Onsager's bound for 13 ions in a round harmonic trap

13 classical point ions move in three dimensions, each of charge q = 1. A pair at distance r has the energy qq′/r, and the trap gives each particle ρ²/2, where ρ is its distance from the centre. Enclose the lowest energy E₀.

Bounds are rounded outwards (lower ones down, upper ones up). Gaps come from the printed bounds.

Onsager's idea is to smear each charge over a ball of radius a. By Newton's theorem that can only lower the repulsions, and it adds the self-energy 3q²/(5a). The result is a charged fluid, whose energy is convex in its density, so it can't lie below the fluid's equilibrium.

The fluid. A layer that encloses the charge y balances at ρ³ = y, and adds (3/2)(y²)^(1/3) per unit charge, whose integral is 0.9(y⁵)^(1/3). Here y runs from 0 to 13, so ρ runs from 0 to 2.3513 and the energy is 64.6867.

Smearing also raises a particle's trap energy by (3/10)qa². The two costs are least at a³ = q, when the ball has the fluid's density, and then total 0.9q²/a. So a = 1, and with the unrounded a each particle costs 0.9. Subtracting 11.7000 gives E₀ ≥ 52.986.

The best of 300 numerical descents gives 52.986 ≤ E₀ ≤ 53.312. Its particles lie at these ρ:
fluid | crystal | 2a | median distance to the nearest particle
0.00–2.35 | 1 at 0.00, 12 at 1.72 | 2.00 | 1.72

Overlapping balls account for 3.3% of the gap (uncertified, from unrounded values): 42 pairs within 2.00, the closest at 1.72. The rest is the smeared crystal's energy above the fluid's. Relative to the correlation energy, 11.37, by which the crystal undercuts the 64.6867 of the fluid, the gap is 2.9%. Other shapes, each at its best size, do no better:
smearing | lower bound | gap
hollow spheres | 52.402 | 8.0%
Gaussian clouds | 52.589 | 6.4%

By the virial theorem the trap holds a third of E₀, so in any ground state its energy is between 17.662 and 17.771, and the root-mean-square ρ between 1.6484 and 1.6535.